Casimir inequalities for a spin-½ Heisenberg strip with three sites, one triangle and two squares per cell

Each cell n ∈ ℤ has spins aₙ, bₙ and cₙ of length ½ (ħ = 1), and

H = Σₙ [aₙ·bₙ + aₙ·cₙ + aₙ·bₙ₊₁ + bₙ·aₙ₊₁ + bₙ·cₙ₊₁ + cₙ·aₙ₊₂].

Bound the ground-state energy per cell, e, in exact rationals by adding angular momenta.

Bounds and percentage ranges are rounded outwards (lower ends down, upper ends up). The gap and percentages come from the printed bounds.

Averaged over n, let x = ⟨aₙ·bₙ⟩, y = ⟨aₙ·cₙ⟩, z = ⟨aₙ·bₙ₊₁⟩, u = ⟨bₙ·aₙ₊₁⟩, v = ⟨bₙ·cₙ₊₁⟩ and w = ⟨cₙ·aₙ₊₂⟩, so that e = x + y + z + u + v + w. A block here is two groups of spins, with one coupling inside each and one between them. The pairs in a group of total length A add up to [A(A + 1) − Σs(s + 1)]/2, and groups of lengths A ≥ B have a scalar product in [−B(A + 1), AB]. A block's lowest level is a linear inequality on the means, and a linear program combines these.

Single bonds give x ≥ −3/4, y ≥ −3/4, z ≥ −3/4, u ≥ −3/4, v ≥ −3/4 and w ≥ −3/4, so e ≥ −3/4 − 3/4 − 3/4 − 3/4 − 3/4 − 3/4 = −9/2 = −4.5.

Blocks of three spins:
- a₁·(b₁ + b₂) ≥ −½×(1 + 1), so x + z ≥ −1 (the last optimum had −3/2).
- a₃·(c₁ + b₃) ≥ −½×(1 + 1), so x + w ≥ −1 (was −3/2).
- (b₁ + a₂ + c₂)² ≥ 3/4 (spin ½ or more) puts its three pairs' sum at or above (3/4 − 3×3/4)/2, so y + u + v ≥ −3/4 (was −9/4).
- a₃·(c₁ + b₄) ≥ −½×(1 + 1), so z + w ≥ −1 (was −3/2).
Then e = (1/2)(x + z) + (1/2)(x + w) + (y + u + v) + (1/2)(z + w) ≥ −1/2 − 1/2 − 3/4 − 1/2 = −9/4 = −2.25. An optimal point is x = −1/2, y = −1/2, z = −1/2, u = −1/2, v = 1/4, w = −1/2.

Blocks of four spins:
- a₃·(c₁ + b₃ + b₄) ≥ −½×(3/2 + 1), so x + z + w ≥ −5/4 (was −3/2).
Then e = (x + z + w) + (y + u + v) ≥ −5/4 − 3/4 = −2. An optimal point is x = −5/12, y = 1/12, z = −5/12, u = −5/12, v = −5/12, w = −5/12. Such blocks of five or six gain nothing in x, y, z, u, v and w alone.

All two-group blocks of up to six among nine consecutive spins (ordered a₁, b₁, c₁, a₂, …), with 24 unknowns, give e ≥ −1.8631 from 16 inequalities, a separate certificate that is not printed.

From above, take products of blocks in which two groups at full length are coupled to their least total spin. The projection theorem gives the moments, and a bond between blocks has their product. Periods of 1, 2 and 3 cells were searched.
- Single spins, repeated every cell: point a₁ up and b₁, c₁ down. Then x = −1/4, y = −1/4, z = −1/4, u = −1/4, v = 1/4 and w = −1/4, so e ≤ −1.
- Pairs, repeated every two cells: couple a₁ with c₁ to a singlet, so that ⟨a₁·c₁⟩ = −3/4; likewise b₁ with c₂; likewise a₂ with b₂. Then x = (0 − 3/4)/2 = −3/8, y = (−3/4 + 0)/2 = −3/8, z = 0, u = 0, v = (−3/4 + 0)/2 = −3/8 and w = 0, so e ≤ −9/8 = −1.125.
- Up to four spins, repeated every three cells: couple a₁ + a₃ (spin 1) with c₁ + b₂ (spin 1) to a singlet, so that, for example, ⟨a₁·c₁⟩ = −1/2; couple b₁ with c₂ to a singlet, so that ⟨b₁·c₂⟩ = −3/4; couple c₃ + b₆ (spin 1) with a₅ to total spin ½, pointing up, so that, for example, ⟨c₃·a₅⟩ = −1/2, ⟨cᶻ₃⟩ = 1/3 and ⟨aᶻ₅⟩ = −1/6. Then x = 0, y = (−1/2 + 2×0)/3 = −1/6, z = (−2×1/2 + 0)/3 = −1/3, u = (2×0 − 1/2)/3 = −1/6, v = (−3/4 + 2×0)/3 = −1/4 and w = (−2×1/2 + 0)/3 = −1/3, so e ≤ −5/4 = −1.25.

Numerically, locally translation-invariant density matrices on 11 spins certify e ≥ −1.715 (1 s for the best cluster tried), and a matrix-product state of bond dimension 32 certifies e ≤ −1.572 (3 s). The gap between the rational bounds −1.8631 (from all two-group blocks) and −5/4 is 0.613, about 39% of |e| ≈ 1.572. By the numerical bounds, the rational lower bound's own error is 24 to 48% of that gap.

The matrix-product state has x = −0.330, y = −0.119, z = −0.307, u = −0.185, v = −0.232 and w = −0.400 (uncertified). Its excess over −2, which includes its own error, is the sum of each inequality's slack times its multiplier:

inequality | slack | multiplier | product
x + z + w ≥ −5/4 | 0.213 | 1 | 0.213
y + u + v ≥ −3/4 | 0.214 | 1 | 0.214

These products, from the rounded means, add up to 0.427.

With coupling J on the w bonds, e = x + y + z + u + v + Jw. Leaving out the uncoupled pairs, the inequalities above give:

J | optimal x, y, z, u, v, w | e ≥
0 to 1 | −1/4, −1/4, −3/4, −1/4, −1/4, −1/4 | −7/4 − (1/4)J
1 to 4 | −1/4, −1/4, −1/4, −1/4, −1/4, −3/4 | −5/4 − (3/4)J